Closing an energy window from both sides: the valence electrons of MgGa at 5.45 Å

MgGa, with its nuclei 5.45 Å apart along z. We keep 5 electrons in 8 localized ROHF/def2-SVP orbitals of the doublet, and freeze the other 38. Filled in the mean field: 1 = s(Ga), 2 = s(Mg). Half filled: 3 = px(Ga). Empty: 4 = py(Ga), 5 = pz(Ga), 6 = pz(Mg), 7 = py(Mg), 8 = px(Mg).

H = Σ h_pq E_pq + ½ Σ (pq|rs)(E_pq E_rs − δ_qr E_ps), where E_pq = a_p†a_q + b_p†b_q, and a and b annihilate up and down electrons. Our bounds are for this finite model, defined by these rounded integrals, with h_pq = h_qp, (pq|rs) = (qp|rs) = (rs|pq) and all others zero. All energies are in millihartree.
h11 = −1305, h22 = −821, h33 = −948, h44 = −972, h55 = −983, h66 = −687, h77 = −663, h88 = −663, h12 = −4, h15 = 30, h16 = 11, h25 = 10, h26 = −55, h38 = 5, h47 = −2, h56 = 12
(11|11) = 367, (11|22) = 97, (11|33) = 306, (11|44) = 323, (11|55) = 324, (11|66) = 103, (11|77) = 94, (11|88) = 94, (22|22) = 277, (22|33) = 95, (22|44) = 95, (22|55) = 102, (22|66) = 255, (22|77) = 254, (22|88) = 254, (33|33) = 291, (33|44) = 269, (33|55) = 270, (33|66) = 99, (33|77) = 92, (33|88) = 93, (44|44) = 317, (44|55) = 282, (44|66) = 100, (44|77) = 93, (44|88) = 92, (55|55) = 318, (55|66) = 107, (55|77) = 97, (55|88) = 97, (66|66) = 258, (66|77) = 228, (66|88) = 228, (77|77) = 256, (77|88) = 227, (88|88) = 256
(13|13) = 63, (14|14) = 69, (15|15) = 69, (25|25) = 1, (26|26) = 56, (27|27) = 56, (28|28) = 55, (34|34) = 17, (35|35) = 17, (45|45) = 18, (56|56) = 1, (67|67) = 15, (68|68) = 15, (78|78) = 14
(11|15) = −1, (11|16) = −9, (11|25) = −8, (11|26) = 19, (11|38) = −6, (11|47) = −1, (11|56) = 3, (22|12) = −1, (22|15) = −14, (22|16) = 2, (22|25) = 9, (22|26) = 1, (22|38) = 3, (22|47) = −1, (22|56) = 2, (33|15) = −1, (33|16) = −6, (33|25) = −6, (33|26) = 17, (33|38) = −6, (33|56) = 1, (44|15) = −1, (44|16) = −7, (44|25) = −7, (44|26) = 17, (44|38) = −5, (44|47) = −1, (44|56) = 2, (55|12) = 1, (55|16) = −6, (55|25) = −8, (55|26) = 20, (55|38) = −5, (55|56) = 2, (66|15) = −16, (66|16) = 2, (66|25) = 7, (66|26) = −1, (66|38) = 3, (66|56) = 1, (77|12) = −1, (77|15) = −13, (77|16) = 2, (77|25) = 8, (77|38) = 3, (77|47) = −1, (77|56) = 1, (88|12) = −1, (88|15) = −13, (88|16) = 2, (88|25) = 8, (88|38) = 3, (88|47) = −1, (88|56) = 1
(12|15) = −2, (12|26) = 1, (13|18) = −2, (13|28) = 3, (13|36) = −1, (13|68) = 1, (14|27) = 3, (14|46) = −2, (14|67) = 1, (15|16) = 1, (15|25) = 1, (15|26) = −5, (15|38) = −1, (15|47) = −1, (15|56) = 1, (18|28) = −1, (23|28) = 1, (23|35) = −1, (24|45) = −1, (26|47) = 1, (27|45) = −1, (27|46) = 1, (27|57) = 3, (28|35) = −1, (28|36) = 1, (28|58) = 3, (34|48) = −1, (35|68) = −1, (36|68) = 1, (45|67) = −1

We want a narrow window on the energy E of the lowest doublet. Is the lower bound or the trial state more at fault? The variational 2-RDM (two-electron reduced density matrix) lower bound, or bootstrap, is a semidefinite program. Its unknowns are the one- and two-body moments (expectation values), and it minimizes ⟨H⟩ under conditions that the true state meets. The moments that it finds, the minimizer, need not be those of any state. They can be taken real, and averaged over spin rotations and the changes of orbitals' signs that leave H unchanged. For an open shell, averaging over rotations makes the program smaller but the bound weaker. We start with the sum rules ⟨N⟩ = 5, ⟨E_pq N⟩ = 5⟨E_pq⟩ and ⟨S²⟩ = ¾, and with ⟨O†O⟩ ≥ 0 for every O that removes two electrons (the P condition), adds two (Q) or moves one (G). At each step we try further conditions, going on to larger ones, up to a limit, if none gains much. We shortlist them by their results, and from that list keep the cheapest that gains at least nine tenths as much as the best. We then try some larger trial states, and take the smallest that would gain more than that condition did. As if full CI were out of reach, we allow at most 856 coefficients.

For orbital 1, say, α1 = a1†a1, β1 = b1†b1, α1′ = 1 − α1, n1 = E11, m1 = 2 − n1, q1 = n1 − 1, S1 is its spin, and z1, s1 and d1 project on zero, single and double occupation. A configuration lists the number of electrons in each orbital. The upper bound comes from a cheap configuration-interaction (CI) trial state, here CI in the configurations 22100000, 20100020, 20100200, 20100002, 02120000 and 02102000, at −3470.396. Its main configurations, with their weights rounded down, are 22100000 90.9%, 20100020 2.3%, 20100200 2.2%, 20100002 2.2%, 02120000 1.0%, 02102000 1.0%. We start from the minimizer's likeliest configuration, and add others, now and later, in order of their gains in perturbation theory. Numbers are computed in floating point unless they are called proved. Proved bounds are rounded outwards. Unproved energies and gains can be off by 1 in their last digit, as we round them so that they add up. Working uses the printed numbers, an expectation value given without working uses the unrounded moments, and a 0 may be a small number rounded.

Step 1. P, Q and G give −3477.270, which leaves a gap of 6.874. We show a few of the moments, rounded, in units of 10⁻⁴. We mostly pick ones that differ a lot from the trial state's, or that a test below depends on.
moment | meaning | trial state | minimizer
q3 | excess electrons in px(Ga) | 0 | −990
s3 | px(Ga) singly occupied | 10000 | 9004
z1 | s(Ga) empty | 210 | 363
S1·S3 | spin correlation of s(Ga) and px(Ga) | 0 | 179
S1·S4 | spin correlation of s(Ga) and py(Ga) | 0 | 25
E41² | a pair from s(Ga) to py(Ga) | −1964 | −2540
E51² | a pair from s(Ga) to pz(Ga) | −1942 | −2554
Against the trial state, the minimizer changes the terms of H that move no electrons by +10.42. Among the others, it saves most on moving a pair from s(Ga) to pz(Ga) (−4.22), then a pair from s(Ga) to py(Ga) (−3.97), then a pair from s(Ga) to px(Ga) (−2.05).

Erdahl's T1 condition is ⟨O†O + OO†⟩ ≥ 0 for any sum O of products of three annihilators. The three-body terms cancel. T2 is like T1, but for products of a creator followed by two annihilators. The negative eigenvalues of the whole T1 matrix, over spin orbitals, add up to −1865 in those units, with most weight on products of the orbitals 125 (15%), 135 (15%), 134 (14%) and 145 (12%). Those of T2 add up to −12796, led by 1†13 (4%), 3†26 (3%), 2†23 (3%) and 2†25 (3%).

To find the numbered tests, we scan thousands of simple inequalities at the minimizer, and pick a few that it breaks, favouring short ones with a large estimated gain.

(1) While s(Ga) holds one electron, the other orbitals have spin 0 or 1, to make ½ in all. Then S1·S = ½(S² + S1² − (S − S1)²) is ¾ or −¼. So S1·S ≤ ¾ s1.
⟨S1·S⟩ = ⟨¾ s1 + S1·S2 + S1·S3 + S1·S4 + S1·S5 + S1·S6 + S1·S7 + S1·S8⟩ = ¾(11) + (−1) + 179 + 25 + 23 + (−8) + (−3) + (−1) ≈ 222
⟨¾ s1 − S1·S⟩ = ¾(11) − 222 ≈ −214, which is impossible. The trial state gives 0.

(2) X = β1′ + β3 − α1′ takes integer values, so X(X − 1) ≥ 0.
⟨½X(X − 1)⟩ = ⟨α1′ − α1′β1′ − α1′β3 + β1′β3⟩ = 368 − 363 − 247 + 128 = −114, which is impossible. The trial state gives 0.

T2′ extends T2 by letting each of its two squares add its own single annihilators, on any of the same orbitals, to O. Braces limit O to some orbitals. Three sets in braces give the orbitals for each of O's three factors. Doublet or quartet limits O to that spin. We can ask that a few orbitals have a positive reduced density matrix, with only the electron numbers and spins that the other orbitals can complete. Its higher moments are new unknowns, shared with any other condition on those orbitals.
A condition's cost is its number of Lagrange multipliers: one for an equation or inequality, and r(r + 1)/2 for each spin block with r rows, which makes 6304 for P, Q and G. Its least eigenvalue is that of its matrix at the current minimizer, in the moments' units, with a row for each distinct product of operators. Its gain is the rise in the bound when we add it and solve again. A density matrix has a row for each allowed state. Higher moments are chosen to make the least eigenvalue as large as possible, even where kept conditions share them.
To search for good orbitals for a type of condition, we estimate the gains of many choices, solve with up to three of the most promising, and list the best. Other candidates may just take the orbitals of a numbered test. In all we solve with 9 conditions, and list 6.
condition | cost | least eigenvalue | gain
(1) for every choice of orbitals | 8 | – | 2.075
density matrix of {1,3} | 15 | −88 | 0.709
T2′ on {1}†{1,2}{3,4,5} | 274 | −242 | 1.659
quartet T2 on {2,3,5,6} | 300 | −80 | 0.072
T2 on {1,3,4} | 423 | −241 | 1.219
quartet T1 on {1,2,3,4,5,6,7} | 630 | −19 | 0.003
We keep (1) for every choice of orbitals, and the gap falls to 4.799.

We can also lower the upper bound. The trial state has 6 coefficients, one for each spin-adapted configuration, and we try some with more.
trial state | coefficients | fall in energy
the same CI with 00120020 and 00102020 added | 8 | 0.604
CISD (up to two electrons moved from 22100000) | 208 | 0.262
multireference CISD (up to two electrons moved from 22100000, 20100020 or 20100200) | 433 | 1.449
CISDT (up to three electrons moved from 22100000) | 608 | 0.271
The condition gained more, so the trial state stays.

Step 2.
moment | meaning | trial state | minimizer
q3 | excess electrons in px(Ga) | 0 | −826
s3 | px(Ga) singly occupied | 10000 | 9170
m2n6 | holes in s(Mg) times electrons in pz(Mg) | 919 | 1171
m2n8 | holes in s(Mg) times electrons in px(Mg) | 899 | 1096
E41² | a pair from s(Ga) to py(Ga) | −1964 | −2309

The negative eigenvalues of T1 add up to −1708, led by 125 (24%), 225 (15%), 145 (9%) and 135 (7%). Those of T2 add up to −14837, led by 3†26 (2%), 1†16 (2%), 2†23 (2%) and 7†25 (2%).

(3) X = n6 + n7 + n8 − m2, the electrons in s(Mg), pz(Mg), py(Mg) and px(Mg) less 2, takes integer values, so X² ≥ X.
⟨X⟩ = ⟨n6 + n7 + n8 − m2⟩ = 650 + 603 + 577 − 1552 = 278
⟨X²⟩ = ⟨m2 + n6 + n7 + n8 + 2 z2 + 2 d6 + 2 d7 + 2 d8 − 2 m2n6 − 2 m2n7 − 2 m2n8 + 2 n6n7 + 2 n6n8 + 2 n7n8⟩ = 1552 + 650 + 603 + 577 + 2(742) + 2(276) + 2(279) + 2(272) − 2(1171) − 2(1137) − 2(1096) + 2(77) + 2(65) + 2(39) = 74
⟨½X(X − 1)⟩ = ½(74) − ½(278) = −102, which is impossible. The trial state gives 0.

(4) X = α3 + β3 + α4 + β5 − α1′ takes integer values, so X(X − 1) ≥ 0.
⟨½X(X − 1)⟩ = ⟨α1′ − α1′α3 − α1′β3 − α1′α4 − α1′β5 + α3β3 + α3α4 + β3α4 + α3β5 + β3β5 + α4β5⟩ = 289 − 67 − 85 − 154 − 201 + 2 + 0 + 1 + 57 + 20 + 68 = −70, which is impossible. The trial state gives 0.

We solve with 9 conditions, and list 6.
condition | cost | least eigenvalue | gain
T1 on {1}{4,5}{4,5} | 11 | −75 | 0.179
T2′ on {1}†{1,2}{3,4,5} | 274 | −34 | 0.139
quartet T2 on {1,2,5,6} | 300 | −64 | 0.268
density matrix of {1,3,4,5} | 847 | −2.3 | 1.298
density matrix of {2,6,7,8} | 847 | −2.5 | 0.669
T2′ on {1,2,6,8}†{1}{3,4,5,6} | 1217 | −67 | 0.648
The last addition has cut the gain of T2′ on {1}†{1,2}{3,4,5} from 1.659 to 0.139. We keep the density matrix of {1,3,4,5}, and the gap falls to 3.501.

trial state | coefficients | fall in energy
the same CI with 00120020, 00102020, 00120200 and 00102200 added | 10 | 1.174
the same CI with 00120020, 00102020, 00120200, 00102200, 00120002, 00102002, 11101100 and 20101100 added | 19 | 1.844
CI with a fixed number of electrons in each group of orbitals (2 in {1,5}, 2 in {2,7}, 1 in {3,8}, 0 in {4}, 0 in {6}) | 34 | −22.495
multireference CISD (up to two electrons moved from 22100000, 20100020 or 20100200) | 433 | 1.449
We move to the same CI with 00120020, 00102020, 00120200, 00102200, 00120002, 00102002, 11101100 and 20101100 added, at −3472.240, and the gap falls to 1.657.

Step 3.
moment | meaning | trial state | minimizer
q3 | excess electrons in px(Ga) | 0 | −446
s3 | px(Ga) singly occupied | 10000 | 9541
S3·S8 | spin correlation of px(Ga) and px(Mg) | 0 | −31
E31² | a pair from s(Ga) to px(Ga) | 0 | −107
E31E63 | electrons from s(Ga) to px(Ga) and from px(Ga) to pz(Mg) | 0 | 1434
Against the trial state, the minimizer changes the terms of H that move no electrons by +2.38. Among the others, it saves most on moving a pair from s(Ga) to px(Ga) (−0.67), then an electron from s(Mg) to pz(Ga) (−0.46), then an electron from s(Ga) to pz(Mg) (−0.36).

The negative eigenvalues of T1 add up to −1667, led by 225 (20%), 135 (13%), 134 (9%) and 136 (8%). Those of T2 add up to −18502, led by 2†16 (3%), 7†25 (3%), 1†13 (3%) and 6†36 (3%).

(5) This tests the amplitude for moving a pair from s(Mg) to pz(Mg) with the T2′ operators u = a6, v = b6†a2b2 and w = b3†b1a3, writing (u,v) for ⟨u†v + vu†⟩.
⟨u†u⟩ = ⟨α6⟩ = 271
(v,v) = ⟨α2β2β6′ + α2′β2′β6⟩ = ⟨1 − α2′ − β2′ − β6 + α2′β2′ + α2′β6 + β2′β6⟩ = 10000 − 781 − 781 − 271 + 745 + 266 + 267 = 9445
(w,w) = ⟨β1α3β3′ + β1′α3′β3⟩ = ⟨α3 − β1′α3 + β1′β3 − α3β3⟩ = 4777 − 131 + 131 − 7 = 4770
⟨u†v⟩ = ⟨−a6†b6†b2a2⟩ = 1546
⟨u†w⟩ = ⟨a6†b3†b1a3⟩ = 484
(v,w) = 0
For O = 12u − 2v − w and R = −2v − w, ⟨O†O + RR†⟩ = 144(271) + 4(9445) + 4770 − 48(1546) − 24(484) + 4(0) = −4250, which is impossible. The trial state gives 6204.

(6) The spin of px(Ga) can couple to px(Mg) only while that holds one electron, and S3·S8 is −¾ in a singlet and ¼ in a triplet. So S3·S8 ≥ −¾ s8.
⟨¾ s8 + S3·S8⟩ = ¾(2) + (−31) = −29.5, which is impossible. The trial state gives 0.

We solve with 11 conditions, and list 8.
condition | cost | least eigenvalue | gain
density matrix of {3,8} | 15 | −4.9 | 0.004
T2′ on {1,6,8}†{1}{3,6} | 231 | −96 | 0.267
T2′ on {3,6}†{1,2}{2,3} | 274 | −65 | 0.113
T2 on {1,3,6} | 423 | −197 | 0.215
density matrix of {1,2,3,6} | 847 | −5.2 | 0.356
density matrix of {2,6,7,8} | 847 | −0.83 | 0.139
quartet T2 on {1,3,5,6,8} | 1275 | −64 | 0.383
T1 on {1,2,6}{1,3,4}{3,5,8} | 1407 | −82 | 0.111
We keep the density matrix of {1,2,3,6}, and the gap falls to 1.301.

trial state | coefficients | fall in energy
the same CI with 11110010 and 11200001 added | 26 | 0.054
the same CI with 11110010, 11200001, 21101000 and 21100100 added | 30 | 0.086
CI with at most one singly occupied orbital | 168 | −0.115
multireference CISD (up to two electrons moved from 22100000 or 20100020) | 336 | −0.975
The condition gained more, so the trial state stays.

Step 4. The unit is now 10⁻⁵.
moment | meaning | trial state | minimizer
d8 | px(Mg) doubly occupied | 2470 | 2614
q3 | excess electrons in px(Ga) | 0 | −4561
s3 | px(Ga) singly occupied | 100000 | 95311
S2·S8 | spin correlation of s(Mg) and px(Mg) | 0 | −46
E31² | a pair from s(Ga) to px(Ga) | 0 | −1074

The negative eigenvalues of T1 add up to −7810, led by 225 (37%), 145 (10%), 135 (8%) and 226 (7%). Those of T2 add up to −111692, led by 7†25 (5%), 8†25 (5%), 8†38 (3%) and 8†18 (2%).

(7) The spin of px(Mg) can't pair fully with s(Mg) and pz(Mg) at once. They have spin j ≤ 1, and its product with a spin ½ is at least −(j + 1)/2. So S8·(S2 + S6) ≥ −s8.
⟨s8 + S2·S8 + S6·S8⟩ = 14 + (−46) + (−6) = −38, which is impossible. The trial state gives 0.

We solve with 10 conditions, and list 7.
condition | cost | least eigenvalue | gain
(7) alone | 1 | – | 0.004
(7) for every choice of orbitals | 168 | – | 0.008
T2 on {2,3,8} | 423 | −1061 | 0.063
T1 on {3,4}{1,2,6}{2,5,6} | 484 | −188 | 0.027
density matrix of {1,3,6,8} | 847 | −25 | 0.246
quartet T2 on {1,3,5,6,8} | 1275 | −524 | 0.199
quartet T1 | 1596 | −68 | 0.004
We keep the density matrix of {1,3,6,8}, and the gap falls to 1.055.

trial state | coefficients | fall in energy
the same CI with 11110010 and 11200001 added | 26 | 0.054
the same CI with 11110010, 11200001, 21101000 and 21100100 added | 30 | 0.086
the same CI with 11110010, 11200001, 21101000, 21100100, 11100002, 20200001, 21001001 and 02200001 added | 36 | 0.114
CI with at most three singly occupied orbitals | 728 | 0.035
The condition gained more, so the trial state stays.

Step 5. The unit is now 10⁻⁴.
moment | meaning | trial state | minimizer
d8 | px(Mg) doubly occupied | 247 | 253
q3 | excess electrons in px(Ga) | 0 | −482
s3 | px(Ga) singly occupied | 10000 | 9504
S5·S8 | spin correlation of pz(Ga) and px(Mg) | 0 | 17
E31² | a pair from s(Ga) to px(Ga) | 0 | −113
Against the trial state, the minimizer changes the terms of H that move no electrons by +1.77. Among the others, it saves most on moving a pair from s(Ga) to px(Ga) (−0.71), then an electron from s(Mg) to pz(Ga) (−0.45), then an electron from pz(Ga) to pz(Mg) (−0.34).

The negative eigenvalues of T1 add up to −584, led by 225 (34%), 135 (12%), 133 (8%) and 228 (7%). Those of T2 add up to −9776, led by 7†25 (7%), 7†27 (3%), 7†56 (3%) and 8†37 (3%).

(8) W = S2·S8 − S5·S8 vanishes unless px(Mg) has an unpaired electron. If only orbital 2 has one too, W ≥ −¾, and if only 5 has, W ≥ −¼. If both have, W is 0 in the quartet and ±½√3 in the doublets. So, rounding down, W ≥ −⅞ s8.
⟨⅞ s8 + S2·S8 − S5·S8⟩ = ⅞(5) + (−5) − 17 ≈ −17.6, which is impossible. The trial state gives 0.

We solve with 9 conditions, and list 7.
condition | cost | least eigenvalue | gain
(8) alone | 1 | – | 0.002
density matrix of {2,5,8} | 104 | −2.2 | 0.022
density matrix of {1,2,5,6} | 847 | −1.4 | 0.330
quartet T2 on {1,2,5,6,7} | 1275 | −103 | 0.199
quartet T2 on {1,3,5,6,8} | 1275 | −29 | 0.081
quartet T1 | 1596 | −0.87 | 0.000
T1 on {1,8}{2,3,4,5}{2,3,4,5,6,7} | 2486 | −37 | 0.029
We keep the density matrix of {1,2,5,6}, and the gap falls to 0.725.

trial state | coefficients | fall in energy
the same CI with 11110010 and 11200001 added | 26 | 0.054
the same CI with 11110010, 11200001, 21101000 and 21100100 added | 30 | 0.086
the same CI with 11110010, 11200001, 21101000, 21100100, 11100002, 20200001, 21001001 and 02200001 added | 36 | 0.114
CI with at most three singly occupied orbitals | 728 | 0.035
The condition gained more, so the trial state stays.

We stop here, at our limit of five steps.

These five additions cost 3396. Leaving out each addition in turn would lose 0.000, 1.233, 0.060, 0.225 and 0.330. So (1) for every choice of orbitals could now be dropped. For comparison, with the last trial state, P, Q and G would leave 3.139 with all of T1 at a cost of 15792, or 0.247 with all of T2′ at a cost of 164856.

For the member of the multiplet with Sz = S, which S₊ annihilates, instead of the average over rotations, P, Q and G alone would cost 18200 and leave an energy gap of 1.837.

For the conditions that we kept, the Lagrange multipliers write H as a constant plus terms with nonnegative expectation values (a sum-of-squares certificate, too long to print). Rounding them and the trial state, checking in exact arithmetic and rounding the result outwards proves −3472.966 ≤ E ≤ −3472.240.
Evaluating the certificate in the trial state shows where the remaining gap is, rounded so as to add up: 0.285 in P, 0.346 in G, 0.018 in the density matrix of {1,3,4,5}, 0.015 in the density matrix of {1,2,3,6}, 0.016 in the density matrix of {1,3,6,8} and 0.045 in the density matrix of {1,2,5,6}. The other conditions have under 0.001 each. Full CI, which is affordable here, gives −3472.391, so 0.151 of the gap is the trial state's own error.